Ground state of a quantum graph with two independent loops and five Dirichlet ends

The wires are AB, AC, BE, BK, CD, CF, EG, EH, GI, HI, HJ, JK, AO, GO, IO, JO, KO of length 1. On each, the Hamiltonian is −d²/dx². At an end marked O, ψ = 0. At the vertices A to K, ψ is continuous and its outgoing slopes add up to zero. Bound the lowest level λ₁.

Bounds are rounded outwards (lower ones down, upper ones up), and the tabulated energies are rounded up. Gaps come from the printed bounds.

The total length is 17, and cutting AC, CD or CF would isolate a part from O, so rearrangement onto an interval with one free end gives λ₁ ≥ π²/1156 ≥ 0.00853.

The torsion function w solves −w″ = 1. Its vertex values, named after the vertices, obey Σ(own − neighbour's)/ℓ = Σℓ/2, summed over a vertex's wires, of lengths ℓ:

6A − 2B − 2C = 3
−2A + 6B − 2E − 2K = 3
−2A + 6C − 2D − 2F = 3
−2C + 2D = 1
−2B + 6E − 2G − 2H = 3
−2C + 2F = 1
−2E + 6G − 2I = 3
−2E + 6H − 2I − 2J = 3
−2G − 2H + 6I = 3
−2H + 6J − 2K = 3
−2B − 2J + 6K = 3

So (A, B, C, D, E, F, G, H, I, J, K) = (2501, 2514, 4056, 4367, 2426, 4367, 1649, 2182, 1588, 1599, 1682)/622.

wire | ℓ | w, with x from the first end | maximum | ∫w | ∫w²
AB | 1 | 2501/622 + 162x/311 − x²/2 | 4.157 at x = 162/311 | 4.115 | 16.932
AC | 1 | 2501/622 + 3x − x²/2 | 6.521 at C | 5.354 | 29.190
BE | 1 | 1257/311 + 223x/622 − x²/2 | 4.106 at x = 223/622 | 4.054 | 16.441
BK | 1 | 1257/311 − 521x/622 − x²/2 | 4.042 at B | 3.456 | 12.097
CD | 1 | 2028/311 + x − x²/2 | 7.021 at D | 6.854 | 47.003
CF | 1 | 2028/311 + x − x²/2 | 7.021 at F | 6.854 | 47.003
EG | 1 | 1213/311 − 233x/311 − x²/2 | 3.900 at E | 3.359 | 11.415
EH | 1 | 1213/311 + 67x/622 − x²/2 | 3.906 at x = 67/622 | 3.788 | 14.359
GI | 1 | 1649/622 + 125x/311 − x²/2 | 2.732 at x = 125/311 | 2.685 | 7.214
HI | 1 | 1091/311 − 283x/622 − x²/2 | 3.508 at H | 3.114 | 9.774
HJ | 1 | 1091/311 − 136x/311 − x²/2 | 3.508 at H | 3.123 | 9.826
JK | 1 | 1599/622 + 197x/311 − x²/2 | 2.771 at x = 197/311 | 2.721 | 7.406
AO | 1 | 2501/622 − 1095x/311 − x²/2 | 4.021 at A | 2.094 | 5.733
GO | 1 | 1649/622 − 669x/311 − x²/2 | 2.651 at G | 1.409 | 2.572
IO | 1 | 794/311 − 1277x/622 − x²/2 | 2.553 at I | 1.360 | 2.394
JO | 1 | 1599/622 − 644x/311 − x²/2 | 2.571 at J | 1.369 | 2.425
KO | 1 | 841/311 − 1371x/622 − x²/2 | 2.704 at K | 1.435 | 2.671

For a positive function, the least value of −w″/w is a lower bound (Barta), so λ₁ ≥ 1/max w ≥ 0.1424. As a trial state, w gives λ₁ ≤ ∫w/∫w² ≈ 57.14/244.5, at most 0.2338.

Grounding one more vertex (ψ = 0 there) gives a lowest level of at most λ₂. The new torsion function peaks at 121/40 for A, 5 for B, 3.321 for C, 3.506 for D, 6.043 for E, 3.506 for F, 6.636 for G, 6.464 for H, 6.729 for I, 225/34 for J and 6.298 for K. With A grounded it has B = 21/10, C = 5/2, D = 3, E = 29/10, F = 3, G = 11/5, H = 29/10, I = 11/5, J = 21/10, K = 19/10 and peaks on EH, so Barta gives λ₂ ≥ 0.330.

With more digits, the energy of w is 57.144/244.45 ≈ 0.2338, and its variance is 17/244.45 − 0.2338² ≈ 0.0149. Temple's bound is 0.2338 − 0.0149/(0.33 − 0.2338), so λ₁ ≥ 0.0789, no better than Barta's 0.1424. Each further step solves −v″ = w and replaces w by v. The table gives its energy and variance, and Temple's bound both with λ₂ ≥ 0.33 and with λ₂ ≥ 0.423, which an exact count of levels proves.

step | upper | variance | lower, with 0.33 | with 0.423 | smaller gap/upper | time so far
1 | 0.2338 | 0.0149 | 0.0789 | 0.1550 | 34% | <1 ms
2 | 0.20683 | 0.00185 | 0.1918 | 0.1982 | 4.2% | 3 ms
3 | 0.200284 | 0.000426 | 0.1969 | 0.1983 | 0.99% | 5 ms
4 | 0.19880 | 9.5×10⁻⁵ | 0.19807 | 0.19837 | 0.22% | 7 ms

With the bound on λ₂ at 2.13 times the last energy, this converges slowly. On a wire of length ℓ, a solution of energy k² is fixed by its end values, which allows an exact count. The number of levels below k² is Σ⌊kℓ/π⌋ plus the number of negative Gaussian pivots of the vertex matrix with diagonal Σ cot kℓ and off-diagonals −1/sin kℓ.

Here every kℓ is below π, so only the pivots count.

k | pivots, A to K | count
0.4453 | 6.29, 5.43, 5.29, 1.08, 5.24, 0.095, 5.06, 4.76, 3.47, 4.58, 0.022 | 0
0.4454 | 6.28, 5.43, 5.29, 1.08, 5.24, 0.095, 5.05, 4.75, 3.46, 4.58, −0.0023 | 1

The count alone gives 0.198292 ≤ λ₁ ≤ 0.198382. The iteration's best lower bound is sharper, so in all 0.19837 ≤ λ₁ ≤ 0.198382.